Cluster expansion of a lattice gas on the stacked triangular lattice: how to share the energy among clusters

The infinite stacked triangular lattice consists of the integer points (x, y, z), with metric R² = x² + xy + y² + 2z². Each site has an occupation n = 0 or 1, and H = Σ V nᵢnⱼ + Σ W nᵢnⱼnₖ + Σ Y nᵢnⱼnₖnₗ − Σ μ nᵢ, counting each pair once, with couplings labelled by symmetry class. W acts on every image of the equilateral triangle (0,0,0), (1,0,0), (0,1,0) (2 per site). Y acts on every image of the rhombus (0,0,0), (1,0,0), (0,1,0), (1,1,0) (3 per site).

class | R² | example | pairs per site
1 | 1 | (0,0,0) to (1,0,0) | 3
2 | 2 | (0,0,0) to (0,0,1) | 1

Bound the ground-state energy per site, E₀, for (V₁, V₂, W, Y, μ) = (4, 1, −1, −1, 12), (4, 2, −1, −1, 4) and (3, −1, 1, −1, 11).

With spatial averages θ = ⟨n⟩, P = ⟨nᵢnⱼ⟩, T = ⟨nᵢnⱼnₖ⟩ and U = ⟨nᵢnⱼnₖnₗ⟩, the energy per site is E = 3V₁P₁ + V₂P₂ + 2WT + 3YU − μθ. If a cluster's energy ε averages to E over its symmetry images, then E₀ ≥ min ε. Equal shares divide each coefficient by the number of such terms in the cluster. Optimized shares, from a linear program, move weight between terms that are congruent under the lattice's symmetries. Consistent marginals also allow differences of congruent products that are not in H, which average to zero too. Every bound is checked exactly on all states. The clusters need not be nested, and a site's letter also stands for its value.

sites | cluster | terms in θ, P₁, P₂, T, U | states up to symmetry
6 | a (0,0,0), b (1,0,0), c (0,1,0), d (1,1,0), e (1,0,1), f (0,1,1) | 6, 6, 2, 2, 1 | 30
8 | a (0,0,0), b (1,0,0), c (0,1,0), d (1,1,0), e (0,0,1), f (1,0,1), g (0,1,1), k (1,1,1) | 8, 10, 4, 4, 2 | 58
10 | a (0,0,0), b (1,0,0), c (2,0,0), d (0,1,0), e (1,1,0), f (0,0,1), g (1,0,1), k (2,0,1), l (0,1,1), m (1,1,1) | 10, 14, 5, 6, 4 | 288
14 | a (1,0,0), b (2,0,0), c (0,1,0), d (1,1,0), e (2,1,0), f (0,2,0), g (1,2,0), k (1,0,1), l (2,0,1), m (0,1,1), o (1,1,1), p (2,1,1), r (0,2,1), s (1,2,1) | 14, 24, 7, 12, 12 | 904

The 6-site cluster can be checked by hand. The table below lists its states up to symmetry, with their sums of the terms in θ, P₁, P₂, T, U, and their energies.
For (4, 1, −1, −1, 12), equal shares for (θ, P₁, P₂, T, U) are (−2, 2, 1/2, −1, −3), which gives ε₁ ≥ −6. Adding (5/3)(e + f) + (1/6)(a + d) − (11/6)(b + c) − (13/6)ef + (13/6)bc + (1/6)(aef + def) − (1/12)(abf + ace + bdf + cde), which averages to 0, gives ε₁′ ≥ −25/6.
For (4, 2, −1, −1, 4), equal shares are (−2/3, 2, 1, −1, −3), which gives ε₂ ≥ −2. Adding (2/3)(e + f) − (2/3)(b + c), which averages to 0, gives ε₂′ ≥ −4/3.
For (3, −1, 1, −1, 11), equal shares are (−11/6, 3/2, −1/2, 1, −3), which gives ε₃ ≥ −35/6. Adding (1/2)(e + f) − (1/2)(b + c) + (1/3)ef − (1/12)(ab + ac + bd + cd), which averages to 0, gives ε₃′ ≥ −5.

abcdef | sums of its terms | 2ε₁ | 12ε₁′ | 3ε₂ | 3ε₂′ | 6ε₃ | 12ε₃′
000000 | 0, 0, 0, 0, 0 | 0 | 0 | 0 | 0 | 0 | 0
000001 | 1, 0, 0, 0, 0 | −4 | −4 | −2 | 0 | −11 | −16
000011 | 2, 1, 0, 0, 0 | −4 | −10 | 2 | 6 | −13 | −10
000100 | 1, 0, 0, 0, 0 | −4 | −22 | −2 | −2 | −11 | −22
000101 | 2, 0, 0, 0, 0 | −8 | −26 | −4 | −2 | −22 | −38
000111 | 3, 1, 0, 0, 0 | −8 | −30 | 0 | 4 | −24 | −32
001000 | 1, 0, 0, 0, 0 | −4 | −46 | −2 | −4 | −11 | −28
001001 | 2, 0, 1, 0, 0 | −7 | −44 | −1 | −1 | −25 | −50
001010 | 2, 0, 0, 0, 0 | −8 | −50 | −4 | −4 | −22 | −44
001011 | 3, 1, 1, 0, 0 | −7 | −50 | 3 | 5 | −27 | −44
001100 | 2, 1, 0, 0, 0 | −4 | −44 | 2 | 0 | −13 | −33
001101 | 3, 1, 1, 0, 0 | −7 | −42 | 3 | 3 | −27 | −55
001110 | 3, 1, 0, 0, 0 | −8 | −49 | 0 | 0 | −24 | −49
001111 | 4, 2, 1, 0, 0 | −7 | −47 | 7 | 9 | −29 | −49
011000 | 2, 1, 0, 0, 0 | −4 | −42 | 2 | −2 | −13 | −38
011001 | 3, 1, 1, 0, 0 | −7 | −40 | 3 | 1 | −27 | −60
011011 | 4, 2, 2, 0, 0 | −6 | −40 | 10 | 10 | −32 | −60
011100 | 3, 3, 0, 1, 0 | −2 | −28 | 9 | 5 | 0 | −14
011101 | 4, 3, 1, 1, 0 | −5 | −27 | 10 | 8 | −14 | −36
011111 | 5, 4, 2, 1, 0 | −4 | −26 | 17 | 17 | −19 | −36
100100 | 2, 0, 0, 0, 0 | −8 | −44 | −4 | −4 | −22 | −44
100101 | 3, 0, 0, 0, 0 | −12 | −48 | −6 | −4 | −33 | −60
100111 | 4, 1, 0, 0, 0 | −12 | −50 | −2 | 2 | −35 | −54
101100 | 3, 2, 0, 0, 0 | −4 | −42 | 6 | 4 | −15 | −38
101101 | 4, 2, 1, 0, 0 | −7 | −40 | 7 | 7 | −29 | −60
101110 | 4, 2, 0, 0, 0 | −8 | −48 | 4 | 4 | −26 | −54
101111 | 5, 3, 1, 0, 0 | −7 | −44 | 11 | 13 | −31 | −54
111100 | 4, 5, 0, 2, 1 | −6 | −50 | 7 | 3 | −5 | −26
111101 | 5, 5, 1, 2, 1 | −9 | −50 | 8 | 6 | −19 | −48
111111 | 6, 6, 2, 2, 1 | −8 | −48 | 15 | 15 | −24 | −48

For (4, 1, −1, −1, 12), take vacancies only where 2x − 2y + 3z ≡ 0, 2 mod 6 (6-site cell, space group P6/mmm). Its moments (θ, P₁, P₂, T, U) are (2/3, 1/2, 1/3, 1/2, 1/2), so E₀ ≤ −25/6. The table gives a lowest state of each cluster under equal shares, and its lower bounds. Gaps, in brackets, are relative to the ordering energy (a uniformly random configuration’s energy minus this one’s), −51/16 + 25/6 = 47/48. An entry “same” repeats the bound to its left.

sites | lowest state | equal | optimized | marginals
6 | 100101 | −6 (187%) | −17/4 (8.5%) | −25/6
8 | 10011001 | −11/2 (136%) | −25/6 | same
10 | 1010110110 | −178/35 (94%) | −25/6 | same
14 | 01100011000110 | −36/7 (99.7%) | −25/6 | same

So E₀ = −25/6. On 6 sites equal shares pick 100101, which, averaged over the cluster's symmetries, gives ⟨b⟩ = 0 but ⟨e⟩ = 1/2, although these are congruent. On 6 sites optimized shares still allow 001010 (1/2), 100111 (1/4) and 111100 (1/4), which give ⟨abf⟩ = 0 but ⟨aef⟩ = 1/4.

For (4, 2, −1, −1, 4), take particles only where x − y − z ≡ 0 mod 3 (3-site cell, space group R-3m). Its moments are (1/3, 0, 0, 0, 0), so E₀ ≤ −4/3. Gaps, in brackets, are relative to the ordering energy, 17/16 + 4/3 = 115/48. Consistent marginals gain nothing over optimized shares on these clusters.

sites | lowest state | equal | optimized
6 | 100101 | −2 (28%) | −4/3
8 | 00101001 | −3/2 (7.0%) | −4/3
10 | 0011010001 | −8/5 (11%) | −4/3
14 | 01100011000110 | −12/7 (16%) | −4/3

So E₀ = −4/3.

For (3, −1, 1, −1, 11), take vacancies only where x − y ≡ 0 mod 3 (3-site cell, space group P6/mmm). Its moments are (2/3, 1/3, 2/3, 0, 0), so E₀ ≤ −5. Gaps, in brackets, are relative to the ordering energy, −55/16 + 5 = 25/16. Consistent marginals gain nothing over optimized shares on these clusters.

sites | lowest state | equal | optimized
6 | 100111 | −35/6 (53%) | −5
8 | 10011001 | −6 (64%) | −5
10 | 1010110101 | −207/35 (59%) | −5
14 | 11101111110111 | −81/14 (50%) | −5

So E₀ = −5.

The linear programs for the two largest clusters took 0.2 s on 10 sites and 0.4 s on 14 sites.